Magnetization steps of spins 3/2 on a sawtooth ring of 3 triangles

All 6 sites have spin s = 3/2. H = Σ J Sᵢ·Sⱼ over 9 bonds:
J = 2 on 1–2, 1–6, 2–3, 3–4, 4–5, 5–6
J = 1 on 1–3, 1–5, 3–5
Bound the lowest energy E(S) of each total spin. With M the total Sᶻ, which M are provably the ground state's in H − hM?

Bounds on E(S) are rounded outwards (lower ones down, upper ones up). Gaps, steps and percentages come from the printed numbers.

The polarized state has E(9) = 6×4.5 + 3×2.25 = 33.75. A magnon Σ uᵢS⁻ᵢ lowers this by ε if εuᵢ = Σⱼ J sⱼ(uᵢ − uⱼ). Here Σⱼ J sⱼ is 9 on {1,3,5} and 6 on {2,4,6}, which leads to ε(ε − 9/2)²(ε − 12)³ = 0. The largest ε is 12 (3-fold). With each spin split into 2s spins 1/2, magnons are bosons whose hard cores and SᶻSᶻ repulsion (J > 0) only raise the energy, so E(9 − k) ≥ 33.75 − 12k, and ε is the saturation field. A mode with this ε has u = 2 on {1} and −1 on {2,6}, and 0 elsewhere.

For S = 7, split H − (71/6)M into solvable pieces, whose minima add up to a lower bound. S(A) sums the spins on the sites A, and a ⊗ b → c gives the sizes of two spins and of their sum. M′ is a piece's own M:
  (2/9) S₁·S₂ − (2/3)M′ is least at 3/2 ⊗ 3/2 → 2: (2/9)×(−3/4) − (2/3)×2 = −3/2; likewise S₁·S₆, S₂·S₃, S₃·S₄, S₄·S₅ and S₅·S₆
  (7/9) S₁·S(2,6) − (7/2)M′ is least at 3/2 ⊗ 3 → 7/2: (7/9)×0 − (7/2)×(7/2) = −49/4; likewise S₃·S(2,4) and S₅·S(4,6)
  (1/2) S(1,2,3)² − (7/2)M′ is least at spin 5/2: (1/2)×(35/4) − (7/2)×(5/2) = −35/8; likewise S(1,5,6)² and S(3,4,5)²
Bonds in several pieces get their full J: 1 + 7/9 + 2/9 = 2 on 1–2 (and bonds equivalent by symmetry). The pieces' fields total 3×7/2 + 2×2/3 = 71/6 on every site. Subtract the squares' s(s+1) terms, 135/8. The sum is −6×3/2 − 3×49/4 − 3×35/8 − 135/8 = −303/4, so at M = S, E(S) ≥ −303/4 + (71/6)S.

A moment bound minimizes ⟨H⟩ requiring only ⟨O†O⟩ ≥ 0 for spin polynomials O of a given degree (at degree 3, scalars and vectors on connected sites), and that S² acts as S(S+1) in the moments used. From degree 2 it also uses two facts about a sector's lowest state: ⟨[H, Sᵢ·Sⱼ×Sₖ]⟩ = 0, and ⟨[O, [H, O]]⟩ ≥ 0 for O = Σ c Sᵢ·Sⱼ. At S = 7 the sizes are 4 (<0.1 s), 30 (<0.1 s) and 119 (<0.1 s) moments. Certified bounds on E(S), with the pieces retuned for each S:
S | multiplets | magnons ≥ | pieces ≥ | degree 1 ≥ | degree 2 ≥ | degree 3 ≥ | trial ≤
8 | 5 | 21.750 | 20.250 | 14.249 | 21.197 | 21.602 | 21.750
7 | 15 | 9.750 | 7.083 | 3.583 | 9.992 | 10.304 | 10.321
6 | 35 | −2.250 | −3.750 | −5.751 | 0.158 | 0.516 | 0.774
5 | 64 | −14.250 | −13.679 | −13.751 | −8.284 | −7.893 | −7.753
4 | 96 | −26.250 | −21.750 | −20.417 | −15.323 | −14.936 | −14.749
3 | 120 | −38.250 | −28.650 | −25.751 | −20.948 | −20.600 | −20.467
2 | 120 | −50.250 | −33.750 | −29.751 | −25.149 | −24.852 | −24.755
1 | 90 | −62.250 | −33.750 | −32.417 | −27.929 | −27.673 | −27.628
0 | 34 | −74.250 | −33.750 | −33.751 | −29.267 | −29.067 | −29.041

Relative to the spectrum's width, about 33.75 + 29.041 = 62.791, the worst gaps to the trial energies are 72% for magnons (at S = 0), 14% for pieces (at S = 2), 12% for degree 1 (at S = 8), 0.98% for degree 2 (at S = 6) and 0.41% for degree 3 (at S = 6).

M = S is lowest wherever its trial energy − hS is below the lower bound − hS′ of every other spin S′. That proves these steps below saturation:
  M = 0 between h = 0 and −27.673 + 29.041 = 1.368
  M = 1 between h = −27.628 + 29.067 = 1.439 and −24.852 + 27.628 = 2.776
  M = 2 between h = −24.755 + 27.673 = 2.918 and −20.6 + 24.755 = 4.155
  M = 3 between h = −20.467 + 24.852 = 4.385 and −14.936 + 20.467 = 5.531
  M = 4 between h = −14.749 + 20.6 = 5.851 and −7.893 + 14.749 = 6.856
  M = 5 between h = −7.753 + 14.936 = 7.183 and 0.516 + 7.753 = 8.269
  M = 6 between h = 0.774 + 7.893 = 8.667 and 10.304 − 0.774 = 9.53
  M = 7 between h = 10.321 − 0.516 = 9.805 and 21.75 − 10.321 = 11.429
  M = 8 between h = 21.75 − 10.304 = 11.446 and 33.75 − 21.75 = 12
The widest of these, at 7/9 of the full M, spans 14% of the saturation field.